Temple and Schur bounds for Cu₃Ni₂ as a fan of 3 triangles

Sites 1, 4 are Ni²⁺ (s = 1); sites 2, 3, 5 are Cu²⁺ (s = 1/2). H = Σ J Sᵢ·Sⱼ over 7 bonds (model values, cm⁻¹):
J = 60 on 1–2
J = 50 on 3–4
J = 20 on 1–5, 4–5
J = 10 on 2–3
J = −10 on 2–5
J = −8 on 3–5
Bound E(S), the lowest energy of total spin S, and find the ground state's spin.

Bounds are rounded outwards (lower ones down, upper ones up), and the squared elements w and the terms of Schur's sum are rounded up. Errors and differences come from the printed numbers.

With S(…) summing spins, H is H₀ = 60 S₁·S₂ + 50 S₃·S₄ + 20 S(1,2,3,4)·S₅ plus V = 10 S₂·S₃ − 30 S₂·S₅ − 28 S₃·S₅. If S(1,2), S(3,4) and S(1,2,3,4) have spins a, b and c, H₀ has Kambe's levels ε = 30 a(a+1) + 25 b(b+1) − 10 c(c+1) + 10 S(S+1) − 158.75. Piece by piece,
  10 S₂·S₃ ≥ −10×(1/2)×(1/2 + 1) = −7.5
  −30 S₂·S₅ ≥ −30×(1/2)×(1/2) = −7.5
  −28 S₃·S₅ ≥ −28×(1/2)×(1/2) = −7
So V ≥ −7.5 − 7.5 − 7 = −22.

By Weyl, a sector's nth level is at least its nth ε − 22; ρ is this bound for n = 2. Its first Kambe state has ⟨H⟩ = η ≥ E, where each bond of V adds J × projection factors × the dot product of the groups it joins. V's squared elements w to other states follow from 6j symbols, and only nonzero ones are listed. Temple gives E ≥ η − Σw/(ρ − η) if η < ρ. The Schur complement gives E ≥ L if L < ρ and Σ w/(ε − 22 − L) ≤ η − L.

S = 1/2, 6 multiplets: (a, b, c) = (1/2, 1/2, 1) at ε = −130, (1/2, 1/2, 0) at −110, (1/2, 3/2, 1) at −55, (3/2, 1/2, 1) at −40, …
  η = −130 + 10×(−1/3)×(−1/3)×(1/4) − 30×(−1/6)×(−1) − 28×(−1/6)×(−1) = −2509/18, between −139.3889 and −139.3888, and ρ = −132.
  To (1/2, 1/2, 0) at −110: w = (−30 + 28)²×1/48 < 0.08334
  To (1/2, 3/2, 1) at −55: w = (2×10 − 3×28)²×1/162 < 25.29
  To (3/2, 1/2, 1) at −40: w = (2×10 − 3×30)²×1/162 < 30.25
  To (3/2, 3/2, 1) at 35: w = 10²×10/81 < 12.35
  Temple: E ≥ −139.3889 − 67.97334/7.3888 ≥ −148.589.
  Schur: L = −140.266 works, as 0.08334/8.266 + 25.29/63.266 + 30.25/78.266 + 12.35/153.266 ≤ 0.0101 + 0.3998 + 0.3866 + 0.0806 = 0.8771 ≤ 0.8771.

S = 3/2, 7 multiplets: (a, b, c) = (1/2, 1/2, 1) at ε = −100, (1/2, 3/2, 2) at −65, (3/2, 1/2, 2) at −50, (1/2, 3/2, 1) at −25, …
  η = −100 + 10×(−1/3)×(−1/3)×(1/4) − 30×(−1/6)×(1/2) − 28×(−1/6)×(1/2) = −854/9, between −94.88889 and −94.88888, and ρ = −87.
  To (1/2, 3/2, 2) at −65: w = 28²×5/24 < 163.34
  To (3/2, 1/2, 2) at −50: w = 30²×5/24 = 187.5
  To (1/2, 3/2, 1) at −25: w = (4×10 + 3×28)²×1/648 < 23.729
  To (3/2, 1/2, 1) at −10: w = (4×10 + 3×30)²×1/648 < 26.081
  To (3/2, 3/2, 1) at 65: w = 10²×10/81 < 12.346
  Temple: E ≥ −94.88889 − 412.996/7.88888 ≥ −147.241, worse than Weyl's −122.
  Schur: L = −108.455 works, as 163.34/21.455 + 187.5/36.455 + 23.729/61.455 + 26.081/76.455 + 12.346/151.455 ≤ 7.61315 + 5.14333 + 0.38612 + 0.34113 + 0.08152 = 13.56525 ≤ 13.56611.

Diagonalization certifies −139.93641 ≤ E(1/2) ≤ −139.93640. Errors from that upper end, relative to η − E ≈ −139.3888 + 139.9364 = 0.5476, with Schur and Ritz keeping the lowest Kambe states exactly:
  Weyl: ≥ −152 (2203%)
  Temple: ≥ −148.589 (1580%)
  1 state: ≥ −140.266 (60%), ≤ −139.3888 (100%)
  2 states: ≥ −140.261 (59%), ≤ −139.391 (99.6%)
  3 states: ≥ −140.090 (28%), ≤ −139.668 (49%)
  5 states: ≥ −139.93641 (<0.01%), ≤ −139.93640 (<0.01%)
Second-order perturbation theory, −139.3888 − 0.08334/20 − 25.29/75 − 30.25/90 − 12.35/165 ≈ −140.141, is too low by 37% of η − E.

For other spins Weyl gives E(5/2) ≥ −37 from (1/2, 3/2, 2), E(7/2) ≥ 63 from (3/2, 3/2, 3). So S = 1/2 is lowest, by between −108.455 + 139.9364 = 31.4814 and −94.88888 + 139.93641 = 45.04753 cm⁻¹.